Exactly solvable pieces for the mixed-spin (1, 1/2) Heisenberg model on the stacked prismatic pentagonal lattice, J = (1, 1, 1, 1, 1)

Spins 1 (A sites) and 1/2 (B sites) sit on the infinite stacked prismatic pentagonal lattice (identical layers directly above each other). Its 3D cell has three sites (A, B1, B2), and B2(−1,0,0) is B2 shifted by (−1,0,0) cells. Each cell's eight bonds form five symmetry classes:
class 1, J₁ = 1: B1–B2, B1–B2(−1,0,0) (in a layer, making chains)
class 2, J₂ = 1: A–B1, A–B2(0,−1,0) (in a layer, making three-site paths)
class 3, J₃ = 1: A–A(1,0,0) (in a layer, making chains)
class 4, J₄ = 1: B1–B1(0,0,1), B2–B2(0,0,1) (between layers, making chains)
class 5, J₅ = 1: A–A(0,0,1) (between layers, making chains)
H = Σ J Sᵢ·Sⱼ counts each bond once, with ħ = 1. Bound the ground-state energy per site, e.

Decimal bounds are rounded outwards (lower ones down, upper ones up). Gaps and percentages come from the printed numbers.

Let cₖ be the mean of ⟨S·S⟩ over class k. The classes have 2/3, 2/3, 1/3, 2/3 and 1/3 bonds per site, so e = (2/3)c₁ + (2/3)c₂ + (1/3)c₃ + (2/3)c₄ + (1/3)c₅. An operator inequality on a small piece, averaged over its symmetry copies, constrains c₁, c₂, c₃, c₄ and c₅ in any state. Minimizing e under such constraints gives a lower bound. A piece's sites are numbered as listed, and a sum of spins shares its letter with its quantum number.

Single bonds allow −3/4 ≤ c₁, c₄ ≤ 1/4 for spins 1/2 and 1/2, −1 ≤ c₂ ≤ 1/2 for spins 1/2 and 1 and −2 ≤ c₃, c₅ ≤ 1 for spins 1 and 1, so e ≥ −3, with the optimum c = (−3/4, −1, −2, −3/4, −2).

Stars.
(a) On the five-arm star {B1, B2, B1(0,0,1), B1(0,0,−1), B2(−1,0,0), A}, K = S₂+…+S₆ and T = S₁+K give S₁·K = (1/2)T(T+1) − (1/2)K(K+1) − 3/8, with minimum −2 at (K, T) = (3, 5/2) (next −3/2 at (2, 3/2), then −1 at (1, 1/2)). Its bonds 1–2, 1–5 (class 1), 1–6 (class 2) and 1–3, 1–4 (class 4) give 2c₁ + c₂ + 2c₄ ≥ −2, which the last optimum's −4 violates.
(b) On the six-arm star {A, B1, B2(0,−1,0), A(1,0,0), A(−1,0,0), A(0,0,1), A(0,0,−1)}, K = S₂+…+S₇ and T = S₁+K give S₁·K = (1/2)T(T+1) − (1/2)K(K+1) − 1, with minimum −6 at (K, T) = (5, 4) (next −5 at (4, 3), then −4 at (3, 2)). Its bonds 1–2, 1–3 (class 2), 1–4, 1–5 (class 3) and 1–6, 1–7 (class 5) give 2c₂ + 2c₃ + 2c₅ ≥ −6, which the last optimum's −10 violates.
By (a) and (b), e = (1/3)(2c₁ + c₂ + 2c₄) + (1/6)(2c₂ + 2c₃ + 2c₅) ≥ −2/3 − 1 = −5/3, now at c = (−1/2, −1/2, −1, −1/4, −3/2).

Complete multipartite pieces.
(c) On the square {A, A(1,0,1), A(1,0,0), A(0,0,1)} (opposite corners first), K = S₁+S₂, L = S₃+S₄ and T = K+L give K·L = (1/2)T(T+1) − (1/2)L(L+1) − (1/2)K(K+1), with minimum −6 at (K, L, T) = (2, 2, 0) (next −5 at (2, 2, 1)). Its bonds 1–3, 2–4 (class 3) and 1–4, 2–3 (class 5) give 2c₃ + 2c₅ ≥ −6, which the last optimum's −5 satisfies.
They gain nothing, as c = (−1/2, −1/2, −1, −1/4, −3/2) still satisfies all 3 inequalities kept for these pieces. The others are 2c₂ + c₄ + c₅ ≥ −15/4, from equal weights on the square {B1, A(0,0,1), B1(0,0,1), A} (opposite corners first); and 2c₁ + 2c₄ ≥ −2, from equal weights on the square {B1, B2(0,0,1), B2, B1(0,0,1)} (opposite corners first).

Trial states give upper bounds.
Point the spins in a plane, with A at 0°, B1 at 180°, B2 at 75°, and turn them by 165°, 255° and 180° per cell along the three axes. Then c₁ = (1/8)cos 90° + (1/8)cos 105°, c₂ = (1/2)cos 180°, c₃ = cos 165°, c₄ = (1/4)cos 180° and c₅ = cos 180°, so e ≤ −1.1768.
Put B1 and B2 down and A up, reversing with each step along the first or third axis. Then 1 of 2, 2 of 2, 1 of 1, 2 of 2 and 1 of 1 bonds are antiparallel, so c = (0, −1/2, −1, −1/4, −1) and e ≤ −7/6 < −1.1666.
On each antiparallel bond, with i up and j down, now apply exp(−2iθ SˣᵢSʸⱼ), and write s = sin θ, u = cos θ. These gates commute, and a partner of spin S shortens a site's mean spin by u^(2S). Summing 2S over a site's partners gives m = 10 (A) and 5 (B1, B2). With g = uᵐ⁻¹, a gated bond's ⟨S·S⟩ is multiplied by gᵢgⱼ + s(gᵢ + gⱼ), and any other's by u^(2S) for each partner that its ends don't share:
  c₁ = −(1/8)u⁸ + (1/8)u¹⁰ − (1/4)su⁴
  c₂ = −(1/2)u¹³ − (1/2)su⁴ − (1/2)su⁹
  c₃ = −u¹⁸ − 2su⁹
  c₄ = −(1/4)u⁸ − (1/2)su⁴
  c₅ = −u¹⁸ − 2su⁹
At s = 0.13, c ≈ (−0.0334, −0.5706, −1.0986, −0.2963, −1.0986) and e ≤ −1.3326.

Each row keeps the pieces above it, except in the last column. Gaps run from the exact fractions above to the −1.3326 of the gated state, relative to its magnitude.
pieces added | inequalities kept for these pieces (the strongest for each left side) | e ≥ | gap | e ≥ from these and single bonds
single bonds | 10 | −3.0000 | 125% | −3.0000
stars | 29 | −1.6667 | 25% | −1.6667
complete multipartite pieces | 3 | −1.6667 | 25% | −2.3334
The last column also rests on:
  for complete multipartite pieces, e = (2/3)c₂ + (1/6)(2c₃ + 2c₅) + (1/3)(2c₁ + 2c₄) ≥ −2/3 − 1 − 2/3 = −7/3
Of the inequalities kept in all rows together, 27 aren't printed above, as no bound in the table needs them.

So −1.6667 ≤ e ≤ −1.3326. The gated state leaves slack 0.7700 in (a) and 0.4644 in (b). Multiplied by 1/3 and 1/6, that is 77% and 23% of the gap of 0.3341.

Varying J₂ alone also uses:
  2c₃ + 2c₅ ≥ −5, from equal weights on the four-arm star {A, A(1,0,0), A(−1,0,0), A(0,0,1), A(0,0,−1)}
  2c₁ + 2c₄ ≥ −3/2, from equal weights on the four-arm star {B1, B2, B1(0,0,1), B1(0,0,−1), B2(−1,0,0)}
The bound is then a broken line:
J₂ | optimal c | e ≥
0 to 1 | (−1/2, −1/2, −1, −1/4, −3/2) | −4/3 − (1/3)J₂
1 to 2 | (−1/4, −1, −1, −1/4, −1) | −1 − (2/3)J₂